Slowest relaxation of a stirred mixture of 3 species

N particles react by
2A ⇌ A + C, k = 2 forward, 6 back
A + B ⇌ 2C, k = 3 forward, 9 back
2B ⇌ B + C, k = 1 forward, 1 back
at rates k·nn′/N, or k·n(n − 1)/N for like reactants. Bound the master equation's least nonzero decay rate Δ, over all compositions, as N → ∞.

All bounds are rounded outwards (lower ones down, upper ones up). The percentage width comes from the printed bounds.

Write dp/dt = −Hp/N. Detailed balance holds at A:B:C = 3:1:1, so H is similar to a sum of positive terms hᵢⱼ, one for each pair of particles. Two particles: H = [[4,−6], [−4,6]] on AA,AC; H = [[3,−18], [−3,18]] on AB,CC; H = [[2,−1], [−2,1]] on BB,BC. So a pair term has norm 21.

Upper bounds. The fractions obey a′ = −2a² − 3ab + 6ac + 9c², b′ = −3ab − b² + bc + 9c², c′ = 2a² + 6ab − 6ac + b² − bc − 18c². Near an equilibrium, linear observables are eigenfunctions up to an error of order 1/√N, so each nonzero eigenvalue x of the linearized dynamics is at least Δ. Its matrix is minus the Jacobian. For example, by composition A:B:C,
3:1:1 has [[9,9,−36], [3,10,−19], [−12,−19,55]]/5, x(5x² − 74x + 63) = 0, so Δ ≤ (37 − √1054)/5 ≤ 0.9070.

Lower bounds. H² sums products of pair terms that coincide (≥ 0), share one particle (T) or are disjoint (R ≥ 0). If T + tR ≥ κH for n particles and some fixed t, averaging over the n-subsets of N particles gives T + tR(n − 3)/(N − 3) ≥ κH(N − 2)/(n − 2). For large N the left side is at most H², so Δ ≥ κ/(n − 2). For n = 3, κ is the least generalized eigenvalue away from the zero mode. On the class of connected states on which H acts:
AAA,AAB,AAC,ABB,ABC,ACC,BBB,BBC,BCC,CCC: H = [[12,0,−12,0,0,0,0,0,0,0], [0,10,0,0,−6,−18,0,0,0,0], [−12,0,16,0,0,−12,0,0,0,0], [0,0,0,8,−1,0,0,0,−18,0], [0,−4,0,−2,10,0,0,0,0,−54], [0,−6,−4,0,0,30,0,0,0,0], [0,0,0,0,0,0,6,−2,0,0], [0,0,0,0,0,0,−6,4,−2,0], [0,0,0,−6,0,0,0,−2,20,0], [0,0,0,0,−3,0,0,0,0,54]], T = [[168,0,−216,0,0,144,0,0,0,0], [0,66,72,12,−60,−342,0,0,0,324], [−216,72,288,0,0,−432,0,0,0,0], [0,4,0,42,−15,0,0,36,−126,54], [0,−40,0,−30,162,72,0,0,36,−2322], [48,−114,−144,0,36,558,0,0,0,0], [0,0,0,0,0,0,30,−14,4,0], [0,0,0,12,0,0,−42,20,−42,0], [0,0,0,−42,6,0,12,−42,128,0], [0,12,0,6,−129,0,0,0,0,1944]], κ = −12.25
That proves nothing.

Lower bounds on Δ as n grows. Knabe's version uses only the n-particle gap ε and the pair term's norm, and the other columns are κ/(n − 2):
n | largest matrix | gap ε of H ≥ | Knabe (ε − 21)/(n − 2) | t = 0 | t = 1 | t = 100 | seconds
3 | 10 | 0.7483 | none | fails (≈ −12) | fails (≈ −12) | fails (≈ −12) | 0.01
4 | 15 | 1.632 | none | fails (≈ −6.6) | fails (≈ −5.2) | fails (≈ −2.7) | 0.01
5 | 21 | 2.505 | none | fails (≈ −4.3) | fails (≈ −3.0) | 0.485 | 0.01
7 | 36 | 4.275 | none | fails (≈ −2.3) | fails (≈ −1.3) | 0.750 | 0.02
10 | 66 | 6.973 | none | fails (≈ −1.1) | fails (≈ −0.49) | 0.825 | 0.03
15 | 136 | 11.49 | none | fails (≈ −0.37) | 0.0386 | 0.862 | 0.1
25 | 351 | 20.56 | none | 0.101 | 0.406 | 0.883 | 1

So 0.883 ≤ Δ ≤ 0.9070, a width of 2.6% of the upper bound. A worst state (uncertified) at n = 25, t = 100 has mean composition 59:22:19%, against 60:20:20% for the best equilibrium above.